Slowest relaxation of a stirred mixture of 3 species

N particles react by
2A ⇌ 2C, k = 1 forward, 4 back
A + B ⇌ B + C, k = 1 forward, 2 back
A + B ⇌ 2C, k = 1 forward, 4 back
A + C ⇌ B + C, k = 1 forward, 1 back
2B ⇌ 2C, k = 1 forward, 4 back
at rates k·nn′/N, or k·n(n − 1)/N for like reactants. Bound the master equation's least nonzero decay rate Δ, over all compositions, as N → ∞.

All bounds are rounded outwards (lower ones down, upper ones up). The percentage width comes from the printed bounds.

Write dp/dt = −Hp/N. Detailed balance holds at A:B:C = 2:2:1, so H is similar to a sum of positive terms hᵢⱼ, one for each pair of particles. Two particles: H = [[2,0,0,0,0,−8], [0,2,0,0,−2,−8], [0,0,1,0,−1,0], [0,0,0,2,0,−8], [0,−1,−1,0,3,0], [−2,−1,0,−2,0,24]] on AA,AB,AC,BB,BC,CC. So a pair term has norm at most 25.69.

Upper bounds. The fractions obey a′ = −2a² − 2ab − ac + 3bc + 12c², b′ = −ab + ac − 2b² − bc + 12c², c′ = 2a² + 3ab + 2b² − 2bc − 24c². Near an equilibrium, linear observables are eigenfunctions up to an error of order 1/√N, so each nonzero eigenvalue x of the linearized dynamics is at least Δ. Its matrix is minus the Jacobian. For example, by composition A:B:C,
2:2:1 has [[13,1,−28], [1,11,−24], [−14,−12,52]]/5, x(5x² − 76x + 142) = 0, so Δ ≤ (38 − √734)/5 ≤ 2.18152.

Lower bounds. H² sums products of pair terms that coincide (≥ 0), share one particle (T) or are disjoint (R ≥ 0). If T + tR ≥ κH for n particles and some fixed t, averaging over the n-subsets of N particles gives T + tR(n − 3)/(N − 3) ≥ κH(N − 2)/(n − 2). For large N the left side is at most H², so Δ ≥ κ/(n − 2). For n = 3, κ is the least generalized eigenvalue away from the zero mode. On the class of connected states on which H acts:
AAA,AAB,AAC,ABB,ABC,ACC,BBB,BBC,BCC,CCC: H = [[6,0,0,0,0,−8,0,0,0,0], [0,6,0,0,−2,−8,0,0,−8,0], [0,0,4,0,−1,0,0,0,0,−24], [0,0,0,6,0,−8,0,−4,−8,0], [0,−2,−2,0,6,0,0,−2,−4,−24], [−6,−2,0,−2,0,26,0,0,−2,0], [0,0,0,0,0,0,6,0,−8,0], [0,0,0,−2,−1,0,0,8,0,−24], [0,−2,0,−2,−1,−2,−6,0,30,0], [0,0,−2,0,−1,0,0,−2,0,72]], T = [[24,0,0,0,0,−48,0,0,16,0], [0,24,0,0,−6,−32,0,4,−56,48], [0,0,42,0,10,0,0,34,4,−1176], [0,0,0,28,10,−32,0,−36,−64,96], [0,−6,20,10,44,12,24,12,−108,−1152], [−36,−8,0,−8,3,140,12,8,−72,0], [0,0,0,0,8,16,24,0,−80,0], [0,2,34,−18,6,16,0,78,12,−1272], [12,−14,2,−16,−27,−72,−60,6,348,0], [0,2,−98,4,−48,0,0,−106,0,3456]], κ = 0.1077
So Δ ≥ 0.107.

Lower bounds on Δ as n grows. Knabe's version uses only the n-particle gap ε and the pair term's norm, and the other columns are κ/(n − 2):
n | largest matrix | gap ε of H ≥ | Knabe (ε − 25.69)/(n − 2) | t = 0 | t = 1 | t = 100 | seconds
3 | 10 | 2.432 | none | 0.107 | 0.107 | 0.107 | 0.02
4 | 15 | 5.128 | none | 0.672 | 1.24 | 2.151 | 0.02
5 | 21 | 8.335 | none | 1.04 | 1.79 | 2.1733 | 0.02
7 | 36 | 12.96 | none | 1.43 | 2.04 | 2.1786 | 0.02
10 | 66 | 19.53 | none | 1.65 | 2.107 | 2.1800 | 0.04
15 | 136 | 30.44 | 19/52 | 1.75 | 2.139 | 2.18065 | 0.09
25 | 351 | 52.26 | 1.15 | 1.80 | 2.158 | 2.18103 | 0.7

So 2.18103 ≤ Δ ≤ 2.18152, a width of 0.022% of the upper bound. A worst state (uncertified) at n = 25, t = 100 has mean composition 40:41:19%, against 40:40:20% for the best equilibrium above.